Raising a lower bound with T1 and T2 operators, a few at a time: two Si–H σ bonds of trisilane with its Si2–H7 and Si2–H8 bonds stretched to 3.10 Å

Trisilane (H₈Si₃, SMILES [SiH3][SiH2][SiH3], with its heavy atoms numbered from the left), with its Si2–H7 and Si2–H8 bonds stretched from 1.47 to 3.10 Å. We keep 4 electrons in 4 delocalized RHF/6-31G orbitals, named by their main parts, and freeze the other 46. Filled in the mean field: 1 = σ(Si2–H7) + σ(Si2–H8), 2 = σ(Si2–H7) − σ(Si2–H8). Empty: 3 = σ*(Si2–H7) + σ*(Si2–H8), 4 = σ*(Si2–H7) − σ*(Si2–H8).

Let a_p and b_p remove an up and a down electron from orbital p, and E_pq = a_p†a_q + b_p†b_q. Then H = Σ h_pq E_pq + ½ Σ (pq|rs) (E_pq E_rs − δ_qr E_ps) is defined by these rounded integrals, with h_pq = h_qp and (pq|rs) = (qp|rs) = (rs|pq). Any others are set to zero. That can drop small repulsion integrals, apart from their mean field, which we add to h. With that and the rounding, this H is only a model of the active space. Energies are in millihartree.
h11 = −1018, h22 = −979, h33 = −918, h44 = −888, h13 = −32, h24 = −1
(11|11) = 268, (11|22) = 253, (11|33) = 281, (11|44) = 260, (22|22) = 268, (22|33) = 268, (22|44) = 257, (33|33) = 307, (33|44) = 278, (44|44) = 306
(12|12) = 90, (13|13) = 90, (14|14) = 38, (23|23) = 80, (24|24) = 77, (34|34) = 65
(11|13) = 17, (11|24) = −3, (22|13) = −29, (22|24) = −29, (33|13) = 10, (33|24) = −13, (44|13) = 25, (44|24) = 31
(12|14) = −37, (12|23) = −74, (12|34) = 73, (13|24) = 71, (14|23) = 51, (14|34) = −31, (23|34) = −61

E₀ is the lowest energy of this finite-basis H for N↑ = 2 up and N↓ = 2 down electrons. Write u_p = a_p†a_p and d_p = b_p†b_p for the occupations. ⟨H⟩ is linear in the moments, the expectation values of normal-ordered products, which make up the reduced density matrices (RDMs). As H is real, we can take the state to be real, so that a product and its adjoint have the same moment. We also average every state over exchanging up and down, so that ⟨d1⟩ = ⟨u1⟩ and so on. Minimizing ⟨H⟩ over all values of the moments that meet a chosen set of necessary conditions is a semidefinite program, and gives a lower bound (the variational 2-RDM method, or bootstrap).

The N-representability conditions that we impose are:
- Sum rules: ⟨(N↑ − 2)X⟩ = ⟨(N↓ − 2)X⟩ = 0, where X is 1, a_p†a_q or b_p†b_q.
- The square O†O has ⟨O†O⟩ ≥ 0 for every real combination O of the operators in a chosen basis, so that their moment matrix ⟨A†B⟩ is positive semidefinite. It has a block for each way of changing N↑ and N↓, up to exchanging them: a†a (with b†b and 1), a†b, aa, ba, a†a†, a†b†, a and a†. Complete blocks give the P (pair), Q (hole pair) and G (particle–hole) conditions.

For a cubic operator O, the three-body terms cancel in the anticommutator {O†, O} = O†O + OO†, which we take as its square. So ⟨{O†, O}⟩ ≥ 0 is one more condition on the same moments (Erdahl). Cubic operators in the basis get blocks of their own, with entries ⟨{A†, B}⟩. The blocks are a†aa (with b†ba) and b†aa, which if complete give the T2 condition, and aaa and baa, which give T1.

This H is small enough to diagonalize, so we do that first. To make a trial state, we take the main kets of the exact lowest state, and optimize and round their amplitudes. This trial state, which we don't normalize, gives an upper bound. In its kets, pq creates the singlet pair a_p†b_q† + a_q†b_p†, and pp creates a_p†b_p†.
ψ = 200|11 22⟩ − 51|22 33⟩ − 50|11 44⟩ + 42|12 34⟩ − 41|11 33⟩ + 30|33 44⟩ − 19|22 44⟩ + 16|11 24⟩ − 9|24 33⟩ + 7|13 44⟩ + 3|13 24⟩
Its energy is U ≈ −2736.796, and its correlation energy, counted from its first ket, is 111. The orbitals hold 1.73, 1.68, 0.31 and 0.27 electrons, each rounded separately. By the gap we mean U minus the lower bound, and by a gain or loss a rise or fall of the lower bound. We also use E₀ to judge our progress and decide when to stop.

We start with every linear and quadratic operator in the basis. The bound is then −2739.317.

At each step we look for single operators or small groups that would rule out the current minimizer, and shortlist them, mainly by cheap estimates that use ψ. We try each candidate by solving again, and keep the one that raises the bound most per operator. Those that we show or work through are picked afterwards: the winner, and a sample that favours large gains and violations. Choices are made before rounding, and ties or very near ties are broken arbitrarily. Gains, losses and computed bounds follow from the rounded gaps, so a very small gain or loss shows as zero. Moments, matrix entries, weights and other diagnostics are each rounded from unrounded values, so they can disagree in the last digits, or show as zero when small. Numbers are computed in floating point unless they are called proved. Proved bounds are rounded outwards, and the windows between them come from the printed numbers, as do percentages. By the minimizer we mean the optimal moments, taken near their analytic centre if they aren't unique.

The dual solution is a certificate: it writes ⟨H⟩ as the bound plus nonnegative terms, such as weighted squares. A term's slack is its value in ψ, so the slacks add up to the gap and show where the bound, or ψ, falls short. In a tight certificate, an operator's square can therefore have a large weight only if the operator nearly annihilates ψ. A certificate's split into squares isn't unique, so squares that we quote in different places can come from different splits. If a square averages to −v at the minimizer, forcing it up to zero should raise the bound by about kv²/2, where k is its stiffness. A new operator often gains more than that, since it allows other squares too. One extra solve gives the stiffness of every square: 1/k = gᵀ(∇²Φ)⁻¹g, where g is the gradient of that average with respect to the independent moments, and Φ = −μ Σ log det is the interior-point solver's barrier, summed over the blocks and scalar inequalities, at the central path's point with μ = gap/200.

Step 1. The gap is 2.521. We try 22 candidates, and show 9.
Terms with most slack, taking at most one from each block: the square of a1†a3 + b1†b3 + 0.84 a2†a4 + 0.84 b2†b4 + … with weight 69 has 0.6; the square of b4a4 − 0.84 b3a3 − 0.18 b1a1 + 0.14 b2a2 + … with weight 17 has 0.6.
add | lowest eigenvector of the enlarged matrix | eigenvalue −v | eigenvector's square in ψ | k | kv²/2 | gain
b3†b1a4, b4†b1a3 | 0.9 b4†b1a3 + 0.4 b3†b1a4 | −0.014 | 0.0069 | 2300 | 0.23 | 0.298
b1†a4a2, b2†a4a1 | 0.9 b1†a4a2 + 0.4 b2†a4a1 | −0.011 | 0.0041 | 2000 | 0.12 | 0.208
b1†a4a3, b3†a4a1, b4†a3a1 | 0.8 b4†a3a1 + 0.6 b3†a4a1 − 0.1 b1†a4a3 | −0.018 | 0.0033 | 2500 | 0.41 | 0.530
b3†a4a2, b4†a3a2 | 0.9 b3†a4a2 + 0.5 b4†a3a2 | −0.015 | 0.0043 | 2700 | 0.30 | 0.337
b1a2a1, b3a3a2, b4a4a2 | 0.8 b4a4a2 − 0.6 b3a3a2 + 0.1 b1a2a1 | −0.018 | 0.0033 | 2500 | 0.41 | 0.530
b2a2a1, b3a3a1 | b3a3a1 + 0.2 b2a2a1 | −0.011 | 0.0033 | 1700 | 0.10 | 0.106
b3a2a1 | b3a2a1 | −0.0010 | 0.0012 | 4300 | 0.002 | 0.004
b2a3a1, b3a3a2, b4a4a2 | 0.9 b4a4a2 − 0.5 b3a3a2 + 0.1 b2a3a1 | −0.015 | 0.0042 | 2400 | 0.27 | 0.325
b3a3a1, b4a4a1 | 0.9 b3a3a1 − 0.5 b4a4a1 | −0.015 | 0.0043 | 2700 | 0.30 | 0.337
We keep b1†a4a3, b3†a4a1 and b4†a3a1. The new certificate has b1†a4a3 in the square of b4†a3a1 + 0.84 b3†a4a1 − 0.15 b1†a4a3, with weight 30.

Step 2. The gap is 1.991. We try 23 candidates, and show 7.
Slack in each block or other part of the certificate, leaving out any that rounds to zero: a†a 1.06, a†b 0.43, aa 0.01, ba 0.04, a†a† 0.01, a†b† 0.32, b†aa 0.12.
The minimizer has ⟨u4d4⟩ = 0.083 (0.070 in ψ) and ⟨u1d4⟩ = 0.090 (0.083 in ψ). For A = b4†a4a2, B = b4†a3a1 and C = b1†a4a3,
⟨{A†, A}⟩ = ⟨u4⟩ + ⟨u2u4⟩ − ⟨u2d4⟩ − ⟨u4d4⟩ = 0.0547
⟨{A†, B}⟩ = ⟨a1†a3†a4a2⟩ = −0.0480, ⟨{B†, B}⟩ = ⟨u4⟩ + ⟨u1u3⟩ − ⟨u1d4⟩ − ⟨u3d4⟩ = 0.0436
⟨{A†, C}⟩ = −⟨a1†b2†b3a4⟩ = 0.161, ⟨{B†, C}⟩ = ⟨a1†b1†b4a4⟩ = −0.099, ⟨{C†, C}⟩ = ⟨u1⟩ − ⟨u1d3⟩ − ⟨u1d4⟩ + ⟨u3u4⟩ = 0.73
So O = A + 0.8B − 0.1C has ⟨{O†, O}⟩ = −0.0033, against 0.0016 in ψ.
Adding b4†a4a2 would give the enlarged matrix the lowest eigenvalue −0.0021, whose eigenvector's square has stiffness 5200, which suggests a gain of 0.011. It gains 0.011.
Other candidates:
add | eigenvector | −v | in ψ | k | kv²/2 | gain
b1†a2a1 | 0.9 b1†a2a1 + 0.3 b4†a3a1 + 0.2 b3†a4a1 − 0.05 b1†a4a3 | −0.0069 | 0.0013 | 6500 | 0.15 | 0.189
b1†a2a1, b2†a4a2, b3†a3a2 | 0.8 b1†a2a1 + 0.4 b3†a4a1 + 0.3 b3†a3a2 + 0.3 b2†a4a2 + … | −0.011 | 0.0008 | 5600 | 0.34 | 0.481
b3†a2a1 | 0.7 b4†a3a1 + 0.7 b3†a4a1 − 0.1 b1†a4a3 − 0.05 b3†a2a1 | −0.0021 | 0.00047 | 91000 | 0.20 | 0.106
b3†a3a2 | 0.7 b3†a4a1 + 0.5 b3†a3a2 + 0.4 b4†a3a1 − 0.08 b1†a4a3 | −0.00037 | 0.0050 | 6100 | <0.001 | 0.001
b2a3a1, b1a4a3, b3a4a3 | b1a4a3 − 0.3 b2a3a1 + 0.07 b3a4a3 | −0.010 | 0.0005 | 6500 | 0.33 | 0.370
b1a4a3 | b1a4a3 | −0.0057 | 0.0012 | 6700 | 0.11 | 0.149
We keep b1†a2a1. The new certificate has b1†a2a1 in the square of b1†a2a1 + 0.27 b4†a3a1 + 0.25 b3†a4a1 − 0.05 b1†a4a3, with weight 38.

Step 3. The gap is 1.802. We try 22 candidates, and show 7.
Terms with most slack: the square of a1†a3 + b1†b3 + 0.87 a2†a4 + 0.87 b2†b4 + … with weight 71 has 0.52; the square of a2†b2† − 0.76 a1†b1† − 0.54 a1†b3† − 0.54 a3†b1† + … with weight 15 has 0.21.
The minimizer has ⟨u2d3⟩ = 0.094 (0.080 in ψ) and ⟨a1†a4†a3a2⟩ = −0.075 (−0.070 in ψ; coefficient 8 in ⟨H⟩, counting every term with this moment). For A = b3†a3a2, B = b3†a4a1 and C = b2†a4a2,
⟨{A†, A}⟩ = ⟨u3⟩ + ⟨u2u3⟩ − ⟨u2d3⟩ − ⟨u3d3⟩ = 0.043
⟨{A†, B}⟩ = ⟨a1†a4†a3a2⟩ = −0.0747, ⟨{B†, B}⟩ = ⟨u3⟩ + ⟨u1u4⟩ − ⟨u1d3⟩ − ⟨u3d4⟩ = 0.125
⟨{A†, C}⟩ = −⟨a2†b3†b4a3⟩ = −0.009, ⟨{B†, C}⟩ = −⟨a1†b2†b3a2⟩ = −0.020, ⟨{C†, C}⟩ = ⟨u2⟩ + ⟨u2u4⟩ − ⟨u2d2⟩ − ⟨u2d4⟩ = 0.07
So O = A + 0.6B + 0.3C has ⟨{O†, O}⟩ = −0.0079, against 0.0029 in ψ.
Adding b2†a4a2 and b3†a3a2 would give eigenvalue −0.0083 and stiffness 3600, so we expect 0.12. They gain 0.292, and separately they gain 0.246 and 0.003.
Other candidates:
add | eigenvector | −v | in ψ | k | kv²/2 | gain
b1†a4a1, b1†a3a2, b4†a4a2 | 0.7 b1†a4a1 + 0.5 b1†a3a2 − 0.4 b4†a4a2 + 0.3 b3†a4a1 + … | −0.010 | 0.0014 | 2600 | 0.13 | 0.561
b2†a4a2 | 0.8 b1†a2a1 + 0.4 b4†a3a1 + 0.4 b3†a4a1 + 0.2 b2†a4a2 + … | −0.0047 | 0.00074 | 20000 | 0.22 | 0.246
b3†a3a2 | 0.7 b3†a3a2 + 0.6 b3†a4a1 − 0.3 b1†a2a1 + 0.2 b4†a3a1 + … | −0.0018 | 0.0056 | 2400 | 0.004 | 0.003
b4†a4a2 | 0.7 b4†a4a2 + 0.5 b1†a2a1 + 0.4 b4†a3a1 − 0.2 b3†a4a1 + … | −0.0024 | 0.00091 | 5500 | 0.016 | 0.018
b2a3a1, b1a4a3 | b1a4a3 − 0.2 b2a3a1 | −0.0030 | 0.0017 | 22000 | 0.10 | 0.108
b2a4a2, b1a4a3 | b1a4a3 + 0.2 b2a4a2 | −0.0016 | 0.0016 | 30000 | 0.038 | 0.042
We keep b2†a4a2. The new certificate has b2†a4a2 in the square of b1†a2a1 + 0.85 b4†a3a1 + 0.79 b3†a4a1 + 0.31 b2†a4a2 + …, with weight 30.

Step 4. The gap is 1.556. We try 22 candidates, and show 8.
(a) The minimizer has ⟨u1d2⟩ = 0.765 (0.786 in ψ) and ⟨u4⟩ = 0.141 (0.135 in ψ). For A = b2a4a1, B = b2a4a3 and C = b1a4a2,
⟨{A†, A}⟩ = 1 − ⟨u1⟩ − ⟨u2⟩ − ⟨u4⟩ + ⟨u1u4⟩ + ⟨u1d2⟩ + ⟨u2d4⟩ = 0.051
⟨{A†, B}⟩ = −⟨a1†a3⟩ + ⟨u4a1†a3⟩ + ⟨d2a1†a3⟩ = 0.0234, ⟨{B†, B}⟩ = 1 − ⟨u2⟩ − ⟨u3⟩ − ⟨u4⟩ + ⟨u2d3⟩ + ⟨u2d4⟩ + ⟨u3u4⟩ = 0.008
⟨{A†, C}⟩ = ⟨a1†b2†b1a2⟩ = 0.057, ⟨{B†, C}⟩ = ⟨a1†b2†b3a2⟩ = 0.016, ⟨{C†, C}⟩ = 1 − ⟨u1⟩ − ⟨u2⟩ − ⟨u4⟩ + ⟨u1d2⟩ + ⟨u1d4⟩ + ⟨u2u4⟩ = 0.065
So O = A − B − 0.6C has ⟨{O†, O}⟩ = −0.014, against 0.0042 in ψ.
Adding b2a4a1, b1a4a2 and b2a4a3 would give eigenvalue −0.0063 and stiffness 2300, so we expect 0.046. They gain 0.043, though none of them helps alone.
(b) The minimizer has ⟨u1u2⟩ = 0.709 (0.727 in ψ) and ⟨a1†b4†b3a2⟩ = −0.091 (−0.077 in ψ; coefficient 292 in ⟨H⟩). For A = b1†a2a1, B = b2†a4a2 and C = b1†a3a2,
⟨{A†, A}⟩ = ⟨u1⟩ + ⟨u1u2⟩ − ⟨u1d1⟩ − ⟨u1d2⟩ = 0.002
⟨{A†, B}⟩ = ⟨a1†b2†b1a4⟩ = −0.0112, ⟨{B†, B}⟩ = ⟨u2⟩ + ⟨u2u4⟩ − ⟨u2d2⟩ − ⟨u2d4⟩ = 0.068
⟨{A†, C}⟩ = ⟨d1a1†a3⟩ − ⟨u2a1†a3⟩ = −0.0071, ⟨{B†, C}⟩ = −⟨a1†b4†b3a2⟩ = 0.0905, ⟨{C†, C}⟩ = ⟨u1⟩ − ⟨u1d2⟩ − ⟨u1d3⟩ + ⟨u2u3⟩ = 0.123
So O = A + 0.9B − 0.6C has ⟨{O†, O}⟩ = −0.0080, against 0.0018 in ψ.
Adding b1†a3a2 would give eigenvalue −0.0053 and stiffness 4800, so we expect 0.067. It gains 0.107.
Gains from other candidates: b1†a3a2, b2†a3a1 and b3†a2a1 → 0.355; b3†a2a1 → 0.124; b3†a3a2 → 0.046; b3†a4a3 → 0.053; b3†a4a3 and b4†a4a2 → 0.104; b2a4a2, b1a4a3 and b3a4a3 → 0.041.
We keep b3†a2a1.

Step 5. The gap is 1.432. We try 22 candidates, and show 8.
(a) The minimizer has ⟨u2d3⟩ = 0.099 (0.080 in ψ) and ⟨a1†a4†a3a2⟩ = −0.076 (−0.070 in ψ; coefficient 8 in ⟨H⟩). For A = b3†a3a2, B = b3†a4a1, C = b3†a4a3 and D = b2†a3a1,
⟨{A†, A}⟩ = ⟨u3⟩ + ⟨u2u3⟩ − ⟨u2d3⟩ − ⟨u3d3⟩ = 0.046
⟨{A†, B}⟩ = ⟨a1†a4†a3a2⟩ = −0.0761, ⟨{B†, B}⟩ = ⟨u3⟩ + ⟨u1u4⟩ − ⟨u1d3⟩ − ⟨u3d4⟩ = 0.119
⟨{A†, C}⟩ = −⟨u3a2†a4⟩ + ⟨d3a2†a4⟩ = 0.011, ⟨{B†, C}⟩ = ⟨u4a1†a3⟩ − ⟨d3a1†a3⟩ = −0.005, ⟨{C†, C}⟩ = ⟨u3⟩ + ⟨u3u4⟩ − ⟨u3d3⟩ − ⟨u3d4⟩ = 0.008
⟨{A†, D}⟩ = −⟨a1†b3†b2a2⟩ = 0.007, ⟨{B†, D}⟩ = −⟨a2†b4†b3a3⟩ = 0.013, ⟨{C†, D}⟩ = ⟨a1†b3†b2a4⟩ = 0.000, ⟨{D†, D}⟩ = ⟨u2⟩ + ⟨u1u3⟩ − ⟨u1d2⟩ − ⟨u2d3⟩ = 0.04
So O = A + 0.6B − 0.5C − 0.3D has ⟨{O†, O}⟩ = −0.014, against 0.0026 in ψ.
Adding b2†a3a1, b3†a3a2 and b3†a4a3 would give eigenvalue −0.010 and stiffness 3300, so we expect 0.17. They gain 0.349, and separately they gain 0.104, 0.068 and 0.040.
(b) The minimizer has ⟨u1d2⟩ = 0.767 (0.786 in ψ) and ⟨a1†a4†a3a2⟩ = −0.076 (−0.070 in ψ; coefficient 8 in ⟨H⟩). For A = b1a3a2, B = b1a4a1 and C = b4a3a1,
⟨{A†, A}⟩ = 1 − ⟨u1⟩ − ⟨u2⟩ − ⟨u3⟩ + ⟨u1d2⟩ + ⟨u1d3⟩ + ⟨u2u3⟩ = 0.047
⟨{A†, B}⟩ = ⟨a1†a4†a3a2⟩ = −0.0761, ⟨{B†, B}⟩ = 1 − 2⟨u1⟩ − ⟨u4⟩ + ⟨u1u4⟩ + ⟨u1d1⟩ + ⟨u1d4⟩ = 0.119
⟨{A†, C}⟩ = ⟨a1†b2†b1a4⟩ = −0.009, ⟨{B†, C}⟩ = ⟨a1†b4†b3a4⟩ = −0.020, ⟨{C†, C}⟩ = 1 − ⟨u1⟩ − ⟨u3⟩ − ⟨u4⟩ + ⟨u1u3⟩ + ⟨u1d4⟩ + ⟨u3d4⟩ = 0.07
So O = A + 0.7B + 0.3C has ⟨{O†, O}⟩ = −0.0087, against 0.00053 in ψ.
Adding b4a3a1, b1a4a1 and b1a3a2 would give eigenvalue −0.0062 and stiffness 2000, so we expect 0.038. They gain 0.024, though none of them helps alone.
Gains from other candidates: b1†a4a1 → 0.008; b1†a3a2 → 0.036; b2†a3a1 → 0.104; b3†a3a2 → 0.068; b4†a4a2 → 0.108; b2a4a1, b4a4a1 and b2a3a2 → 0.035.
We keep b2†a3a1, b3†a3a2 and b3†a4a3.

Step 6. The gap is 1.083. We try 22 candidates, and show 8.
Terms with most slack: the square of a2†a4 + b2†b4 + 0.94 a1†a3 + 0.94 b1†b3 + … with weight 58 has 0.37; the square of a1†b1† − 0.52 a2†b2† + 0.49 a1†b3† + 0.49 a3†b1† + … with weight 32 has 0.25; the square of a2†b2 + 0.96 a1†b1 − 0.68 a1†b3 + 0.34 a2†b4 + … with weight 17 has 0.11.
add | eigenvector | −v | in ψ | k | kv²/2 | gain
b1†a3a1, b2†a4a1 | 0.8 b1†a3a1 − 0.6 b2†a4a1 | −0.0022 | 0.00050 | 7100 | 0.017 | 0.028
b1†a3a1, b2†a4a1, b3†a3a1 | 0.8 b1†a3a1 − 0.6 b2†a4a1 − 0.1 b3†a3a1 | −0.0028 | 0.00046 | 7100 | 0.028 | 0.046
b1†a4a1 | 0.5 b1†a4a1 + 0.4 b2†a4a2 − 0.4 b4†a3a1 − 0.4 b3†a4a1 + … | −0.0010 | 0.00024 | 12000 | 0.006 | 0.014
b1†a3a2 | 0.6 b1†a3a2 − 0.6 b2†a4a2 + 0.3 b2†a3a1 + 0.3 b4†a3a1 + … | −0.0039 | 0.00025 | 8000 | 0.061 | 0.112
b3†a3a1, b4†a3a2 | 0.8 b3†a3a1 − 0.6 b4†a3a2 | −0.0022 | 0.00054 | 6900 | 0.017 | 0.016
b4†a4a2 | 0.8 b4†a4a2 − 0.4 b3†a4a1 + 0.4 b1†a2a1 + 0.2 b3†a4a3 + … | −0.0047 | 0.00045 | 11000 | 0.12 | 0.253
b4a3a1, b3a3a2, b3a4a3 | 0.8 b4a3a1 + 0.6 b3a3a2 − 0.05 b3a4a3 | −0.0032 | 0.00042 | 9800 | 0.050 | 0.084
b4a4a1, b3a4a2 | 0.8 b3a4a2 + 0.6 b4a4a1 | −0.0022 | 0.00054 | 6900 | 0.017 | 0.016
We keep b4†a4a2.

Step 7. The gap is 0.830. We try 22 candidates, and show 8.
Slack by part: a†a 0.40, a†b 0.07, ba 0.04, a†b† 0.24, b†aa 0.08.
(a) The minimizer has ⟨a1†a4†a3a2⟩ = −0.078 (−0.070 in ψ; coefficient 8 in ⟨H⟩) and ⟨u4⟩ = 0.140 (0.135 in ψ). For A = b3a4a1, B = b3a3a2 and C = b1a4a1,
⟨{A†, A}⟩ = 1 − ⟨u1⟩ − ⟨u3⟩ − ⟨u4⟩ + ⟨u1u4⟩ + ⟨u1d3⟩ + ⟨u3d4⟩ = 0.0607
⟨{A†, B}⟩ = ⟨a1†a4†a3a2⟩ = −0.07769, ⟨{B†, B}⟩ = 1 − ⟨u2⟩ − 2⟨u3⟩ + ⟨u2u3⟩ + ⟨u2d3⟩ + ⟨u3d3⟩ = 0.1083
⟨{A†, C}⟩ = −⟨a1†a3⟩ + ⟨d1a1†a3⟩ + ⟨d4a1†a3⟩ = −0.0256, ⟨{B†, C}⟩ = 0, ⟨{C†, C}⟩ = 1 − 2⟨u1⟩ − ⟨u4⟩ + ⟨u1u4⟩ + ⟨u1d1⟩ + ⟨u1d4⟩ = 0.108
So O = A + 0.7B + 0.2C has ⟨{O†, O}⟩ = −0.00092, against 0.00030 in ψ.
Adding b1a4a1, b3a4a1 and b3a3a2 would give eigenvalue −0.00068 and stiffness 67000, so we expect 0.015. They gain 0.017, though none of them helps alone.
(b) The minimizer has ⟨a1†a4†a3a2⟩ = −0.078 (−0.070 in ψ; coefficient 8 in ⟨H⟩) and ⟨u2d3⟩ = 0.088 (0.080 in ψ). For A = b3†a3a2, B = b1†a3a2, C = b3†a4a1 and D = b2†a4a2,
⟨{A†, A}⟩ = ⟨u3⟩ + ⟨u2u3⟩ − ⟨u2d3⟩ − ⟨u3d3⟩ = 0.0607
⟨{A†, B}⟩ = ⟨a1†a3⟩ − ⟨d2a1†a3⟩ − ⟨d3a1†a3⟩ = −0.0256, ⟨{B†, B}⟩ = ⟨u1⟩ − ⟨u1d2⟩ − ⟨u1d3⟩ + ⟨u2u3⟩ = 0.1081
⟨{A†, C}⟩ = ⟨a1†a4†a3a2⟩ = −0.0777, ⟨{B†, C}⟩ = 0, ⟨{C†, C}⟩ = ⟨u3⟩ + ⟨u1u4⟩ − ⟨u1d3⟩ − ⟨u3d4⟩ = 0.1083
⟨{A†, D}⟩ = −⟨a2†b3†b4a3⟩ = −0.0063, ⟨{B†, D}⟩ = −⟨a1†b4†b3a2⟩ = 0.0831, ⟨{C†, D}⟩ = −⟨a1†b2†b3a2⟩ = −0.0156, ⟨{D†, D}⟩ = ⟨u2⟩ + ⟨u2u4⟩ − ⟨u2d2⟩ − ⟨u2d4⟩ = 0.0678
So O = A + 0.6B + 0.6C − 0.5D has ⟨{O†, O}⟩ = −0.0026, against 0.00047 in ψ.
Adding b1†a3a2 would give eigenvalue −0.0026 and stiffness 15000, so we expect 0.051. It gains 0.118.
Gains from other candidates: b1†a3a1, b2†a2a1 and b2†a3a2 → 0.006; b1†a4a1 → 0.043; b2†a2a1 and b4†a2a1 → 0.013; b2a4a1 and b2a4a3 → 0.002; b2a4a1, b2a4a3 and b4a4a3 → 0.030; b2a3a2 and b2a4a3 → 0.000.
We keep b1†a3a2. The new certificate has b1†a3a2 in the square of b1†a3a2 − 0.96 b2†a4a2 + 0.77 b3†a4a3 + 0.65 b1†a2a1 + …, with weight 43, and its cross terms with b1†a3a2 supply 83 of the coefficient 292 of ⟨a1†b4†b3a2⟩ in ⟨H⟩.

Step 8. The gap is 0.712. We try 17 candidates, and show 5.
Terms with most slack: the square of a2†a4 + b2†b4 + 0.82 a1†a3 + 0.82 b1†b3 + … with weight 52 has 0.29; the square of a1†b1† + 0.41 a1†b3† + 0.41 a3†b1† + 0.32 a2†b4† + … with weight 66 has 0.23.
Gains from some candidates: b1†a4a1 → 0.023; b2†a4a3 and b4†a4a3 → 0.040; b4†a4a1 and b4†a4a3 → 0.004; b2a2a1 and b4a2a1 → 0.040; b4a2a1, b2a4a1 and b1a4a2 → 0.027.
A larger group can help where its members can't. So when progress is slow, we may also add many of a block's operators at once, and repeatedly drop those that the certificate needs least. Of the groups along the way that are small enough for one step (never over 14) and keep over 15% of the gain that the pruning starts with, we take the one that gains most per operator. Blocks that are hardly violated or lack fewer than four operators are left out. A dash means that the operators added gain too little to be worth pruning, or that pruning left no such group. In block a†aa the pruning starts from only 64 of the missing operators.
block | lowest eigenvalue if complete | missing operators | gain from all | group left by pruning | its gain | per operator
a†aa | −0.0072 | 88 | 0.613 | u1a2, a3†a2a1, u3a2, u4a2, d1a2, b1†b4a3, b1†b3a4, d2a2, b2†b4a2, b2†b3a3, d2a4, b2†b4a4, b3†b1a4, b4†b2a4 | 0.099 | 0.0071
b†aa | −0.0040 | 13 | 0.320 | b1†a3a1, b1†a4a2, b2†a4a1, b2†a3a2, b2†a4a3, b3†a4a2, b4†a2a1, b4†a4a1, b4†a4a3 | 0.274 | 0.030
baa | −0.0040 | 24 | 0.320 | b2a2a1, b4a2a1, b1a3a1, b3a3a1, b2a4a1, b2a3a2, b4a3a2, b1a4a2, b4a4a3 | 0.274 | 0.030
We keep b2a2a1, b4a2a1, b1a3a1, b3a3a1, b2a4a1, b2a3a2, b4a3a2, b1a4a2 and b4a4a3.

Step 9. The gap is 0.438. We try 6 candidates, and show 4.
Slack by part: a†a 0.076, a†b 0.006, ba 0.071, a†b† 0.231, b†aa 0.026, baa 0.028.
add | eigenvector | −v | in ψ | k | kv²/2 | gain
b1†a4a1 | 0.6 b1†a4a1 + 0.6 b4†a3a1 + 0.4 b1†a3a2 − 0.2 b3†a4a3 + … | −0.00075 | 0.000019 | 60000 | 0.017 | 0.021
b4a4a1 | 0.6 b1a3a1 − 0.6 b4a3a2 − 0.5 b4a4a1 + 0.3 b1a4a2 + … | −0.00082 | 0.000033 | 58000 | 0.019 | 0.024
b3a4a2 | 0.5 b1a3a1 + 0.4 b4a2a1 − 0.4 b2a3a2 + 0.4 b3a4a2 + … | −0.00030 | 0.000018 | 200000 | 0.009 | 0.016
b2a4a3 | 0.7 b1a3a1 + 0.4 b2a4a3 − 0.3 b2a3a2 + 0.3 b4a2a1 + … | −0.00019 | 0.000042 | 300000 | 0.005 | 0.009
We keep b4a4a1. The new certificate has b4a4a1 in the square of b4a3a2 + 0.7 b4a4a1 − 0.62 b1a4a2 − 0.54 b1a3a1 + …, with weight 32, and its cross terms with b4a4a1 supply −28 of the coefficient −148 of ⟨a1†b2†b1a4⟩ in ⟨H⟩.

Step 10. The gap is 0.414. We try 6 candidates, and show 4.
add | eigenvector | −v | in ψ | k | kv²/2 | gain
b1†a4a1 | 0.6 b1†a4a1 + 0.4 b1†a2a1 − 0.4 b3†a4a1 + 0.3 b1†a3a2 + … | −0.00021 | 0.000023 | 110000 | 0.002 | 0.008
b3a2a1, b2a3a1, b1a3a2 | 0.6 b3a2a1 − 0.6 b2a3a1 + 0.6 b1a3a2 | −0.000041 | <0.0000001 | 92000 | <0.001 | 0.001
b3a4a2 | 0.5 b4a4a1 + 0.4 b3a4a2 − 0.4 b2a3a2 + 0.4 b4a2a1 + … | −0.00019 | 0.000041 | 560000 | 0.010 | 0.018
b2a4a3 | 0.7 b2a4a3 − 0.5 b2a4a1 + 0.3 b1a4a2 − 0.2 b2a3a2 + … | −0.00018 | 0.000052 | 110000 | 0.002 | 0.005
We keep b3a4a2. The new certificate has b3a4a2 in the square of b3a4a2 + 0.98 b4a4a1 − 0.91 b2a3a2 + 0.82 b4a2a1 + …, with weight 36, and its cross terms with b3a4a2 supply 71 of the coefficient 292 of ⟨a1†b4†b3a2⟩ in ⟨H⟩.

With 22 operators added, the bound is −2737.192 and the gap is 0.396. We stop here, after trying two more steps and undoing them, because they gain little per operator. The first one's best candidate, b2a4a3, would gain only 0.003. Adding many operators at once and pruning them gives no better small group.

To judge what completing one block would gain, we can add up kv²/2 over the negative eigenvectors that it would have at the last minimizer:
block | lowest eigenvalue | Σ kv²/2 | gain
a†aa | −0.0052 | 0.27 | 0.300
b†aa | −0.000086 | 0.001 | 0.004
aaa | 0 | 0 | 0.000
baa | −0.000086 | 0.001 | 0.004
Completing every cubic block would leave a gap of 0.090.

To see which of the first 9 choices still matter, we take each out of the final basis in turn:
operators | gain when added | loss if removed now
b1†a4a3, b3†a4a1, b4†a3a1 | 0.530 | 0.193
b1†a2a1 | 0.189 | 0.199
b2†a4a2 | 0.246 | 0.195
b3†a2a1 | 0.124 | 0.081
b2†a3a1, b3†a3a2, b3†a4a3 | 0.349 | 0.320
b4†a4a2 | 0.253 | 0.027
b1†a3a2 | 0.118 | 0.107
b2a2a1, b4a2a1, b1a3a1, b3a3a1, b2a4a1, b2a3a2, b4a3a2, b1a4a2, b4a4a3 | 0.274 | 0.316
b4a4a1 | 0.024 | 0.026

A cheaper search takes the candidate with the highest score per operator at each step, without trying the others. Let −v be the lowest eigenvalue that the candidate's block would have at the minimizer, and s the average in ψ of that eigenvector's square. From the same start, each score picks up to 20 operators, and stops sooner if it finds no candidate that fits. These are its picks, and the gap after each:
By the violation v: b3†a4a2 and b4†a3a2 → 2.184; b4†a4a1 → 2.105; b1†a4a2 → 1.844; b2†a4a3 → 1.733; b3†a3a1 → 1.528; b2†a4a1 → 1.423; b4†a4a3 → 1.352; b4†a2a1 → 1.233; b1†a2a1 → 1.155; b1†a3a1 → 1.016; b2†a2a1 → 0.837; b2†a3a2 → 0.768; b1†a4a1 → 0.710; b3†a2a1 → 0.652; b1†a3a2, b3†a3a2 and b3†a4a3 → 0.536; b4†a3a1 → 0.487; b2†a4a2 → 0.464.
By the relative violation v/(v + s): b3†a4a3 → 2.517; b3†a3a2 → 2.497; b1†a4a3 → 2.455; b4†a4a2 → 2.453; b4†a3a1 → 2.347; b1†a2a1 → 2.284; b3†a4a1 → 1.672; b1†a3a2 → 1.193; b2†a4a2 → 1.072; b1†a4a1 → 1.001; b3†a2a1 → 0.872; b2†a3a1 → 0.689; b4a2a1 and b3a3a1 → 0.681; b2a2a1 → 0.653; b4a3a2 → 0.610; b4a4a1 → 0.602; b2a4a1 → 0.563; b1a4a2 → 0.522; b3a4a2 → 0.513.
By their product v²/(v + s): b3†a4a2 and b4†a3a2 → 2.184; b2†a4a1 and b2†a3a2 → 2.097; b1†a4a2 → 1.770; b4†a4a3 → 1.620; b4†a2a1 → 1.373; b1†a3a1 → 1.221; b1†a2a1 → 1.168; b2†a2a1 → 1.110; b4†a4a1 → 0.999; b2†a4a3 → 0.898; b3†a3a1 → 0.768; b1†a4a3, b3†a3a2 and b3†a4a3 → 0.680; b1†a4a1 and b2†a4a2 → 0.479; b3†a4a1 → 0.472; b4†a3a1 → 0.452.
By the estimate kv²/2, capped at gap × v/(v + s): b3†a4a2 and b4†a3a2 → 2.184; b1†a4a2, b2†a4a1 and b4†a2a1 → 1.649; b4†a4a3 → 1.522; b2†a3a2 → 1.373; b1†a3a1 → 1.221; b2†a4a3 → 1.064; b1†a2a1 → 1.007; b2†a2a1 → 0.963; b2†a4a2 → 0.899; b3†a2a1 → 0.825; b3†a3a1 → 0.683; b1†a4a1, b1†a3a2, b3†a3a2 and b3†a4a3 → 0.573; b4†a3a1 → 0.520; b3†a4a1 → 0.480.
The search above, which also added many operators at once and pruned them, left 0.438 after 20 operators.

The sum-of-squares certificate for the conditions that we chose, rounded to rational numbers and verified in exact arithmetic, proves E₀ ≥ −2737.192. These are some of its main squares:
weight | operator | slack
128 | a1†b2† + a2†b1† + 0.39 a3†b4† + 0.39 a4†b3† + … | 0.021
158 | b1†a2a1 + 0.44 b1†a3a2 − 0.27 b2†a4a2 + 0.26 b3†a3a2 + … | 0.009
100 | b2a4a1 + 0.65 b1a3a1 − 0.43 b3a3a1 − 0.41 b1a4a2 + … | 0.013
85 | b2†a4a2 − 0.78 b3†a4a3 + 0.7 b3†a4a1 − 0.56 b1†a3a2 + … | 0.002
57 | b1a3a1 + 0.69 b4a2a1 − 0.63 b2a3a2 − 0.35 b4a3a2 + … | 0.004
40 | b4a4a1 + 0.89 b3a4a2 − 0.71 b2a3a2 + 0.68 b4a2a1 + … | 0.004

With the trial state, we have proved −2737.192 ≤ E₀ ≤ −2736.796, a window of 0.396, or 0.36% of ψ's correlation energy. Our earlier diagonalization gave E₀ ≈ −2736.815, so the lower bound is off by 0.377 and the upper by 0.019.